Sums of squares for a spin-½ chain of period two with XYY, XZX, XX and Z terms

Each cell n ∈ ℤ has two spins ½, with Pauli matrices (Xₙ, Yₙ, Zₙ) and (X′ₙ, Y′ₙ, Z′ₙ), and

H = Σₙ [−XₙY′ₙYₙ₊₁ + 0.25 (XₙZ′ₙXₙ₊₁ + X′ₙXₙ₊₁) − 0.25 Z′ₙ].

Bound the ground-state energy per cell, e, by writing H as a constant plus squares.

Bounds are rounded outwards (lower ones down, upper ones up). Gaps come from the printed numbers, unless stated otherwise.

Term by term, e ≥ −1.75. Anticommuting terms do better, with a term shared among its translates where that helps: (0.25X₁Z′₁X₂ + 0.25X′₁X₂)² = 0.125 and (−0.5X₁Y′₁Y₂ − 0.5X₂Y′₂Y₃)² = 0.5, which leaves −0.25Z′₁, so e ≥ −0.25 − √0.125 − √0.5 ≥ −1.311.

A square A†A has a nonnegative mean, and a Pauli string's lies in [−1, 1]. Write ≃ for equality once summed over translates.
A = 8 − 11Z′₁ + 2X₁X′₁ − iX₁Y′₁ − X′₁Z₂ − 8iY′₁X₂ − 2iY′₁Z₂ − 4X₁Y′₁Y₂ has A†A = 275 − 176Z′₁ + 54X₁X′₁ + 176X′₁X₂ + 28X′₁Z₂ + 64X₁Z₂ − 64X₁Y′₁Y₂ + 40X₁Z′₁X₂ + 6X₁Z′₁Z₂.
B = 10 + iX₁Y′₁ + X′₁Z₂ − X₂X′₂ − X₁Z₂ − 6X₁Y′₁Y₂ − 5X₂Y′₂Y₃ + 3X₂Z′₂X₃ has B†B = 174 − 2X₁X′₁ + 20X′₁Z₂ − 20X₂X′₂ − 30X′₂Z₃ − 20X₁Z₂ − 120X₁Y′₁Y₂ − 12X₁Z′₁X₂ − 2X₁Z′₁Z₂ − 100X₂Y′₂Y₃ + 60X₂Z′₂X₃ ≃ 174 − 22X₁X′₁ − 10X′₁Z₂ − 20X₁Z₂ − 220X₁Y′₁Y₂ + 48X₁Z′₁X₂ − 2X₁Z′₁Z₂.
The summand of H is then ≃ 0.00142 A†A + 0.00402 B†B − 1.08998 − 0.00008 Z′₁ + 0.01176 X₁X′₁ + 0.00008 X′₁X₂ + 0.00044 X′₁Z₂ − 0.01048 X₁Z₂ − 0.02472 X₁Y′₁Y₂ + 0.00024 X₁Z′₁X₂ − 0.00048 X₁Z′₁Z₂, so e ≥ −1.13826, after subtracting the sizes of the leftover strings.

Matrix-product states of bond dimension χ give e ≤ −1.024 (χ = 2) and −1.034 (χ = 4 to 32). From its unrounded means, the best has ⟨A†A⟩ = 7.9 and ⟨B†B⟩ = 14.5. With their weights these contribute 0.011 + 0.058 = 0.069 to its excess of about 0.104 over −1.13826, and the leftover strings the rest. The best product state found has −0.710, which puts the correlation energy at about 0.324. Gaps to −1.034 below are fractions of that.

A semidefinite program finds the best squares built from all strings, of limited length, in a window of sites (ordered 1, 1′, 2, …), with leftover terms of H bounded by their size:

most factors | most sites spanned | window | strings | e ≥ | gap | time
1 | 1 | 4 | 13 | −1.604 | 176% | 0.02 s
1 | 1 | 12 | 37 | −1.604 | 176% | 0.03 s
2 | 2 | 4 | 40 | −1.381 | 107% | 0.02 s
2 | 2 | 10 | 112 | −1.303 | 83% | 0.2 s
2 | 3 | 6 | 100 | −1.274 | 74% | 0.2 s
3 | 3 | 4 | 112 | −1.381 | 107% | 0.08 s
3 | 3 | 6 | 208 | −1.071 | 11% | 1 s
2 | 3 | 10 | 184 | −1.274 | 74% | 1 s
3 | 3 | 8 | 304 | −1.064 | 9.3% | 12 s
3 | 4 | 6 | 397 | −1.069 | 11% | 4 s

So −1.064 ≤ e ≤ −1.034. The lower bound comes from the row (3, 3, 8), by a separate certificate that is not printed. The row (2, 3, 6) falls from −1.274 to −1.291 when the squares may not use XₙYₙ₊₁ anywhere and −1.287 without Y′ₙ. Dropping Xₙ, Y′ₙYₙ₊₁, X′ₙYₙ₊₁, XₙX′ₙ, XₙY′ₙ or XₙZ′ₙ alone widens its unrounded gap by under 2%. Other strings, which it uses no more than these, were not tested.

uncertified mean | best row's optimum | trial state
XₙY′ₙYₙ₊₁ | 0.647 | 0.598
XₙZ′ₙXₙ₊₁ | −0.453 | −0.559
X′ₙXₙ₊₁ | −0.748 | −0.629
Z′ₙ | 0.463 | 0.559
XₙX′ₙ | 0.105 | 0.161
X′ₙZₙ₊₁ | −0.363 | −0.431
XₙZₙ₊₁ | 0.098 | 0.058
XₙZ′ₙZₙ₊₁ | 0.516 | 0.397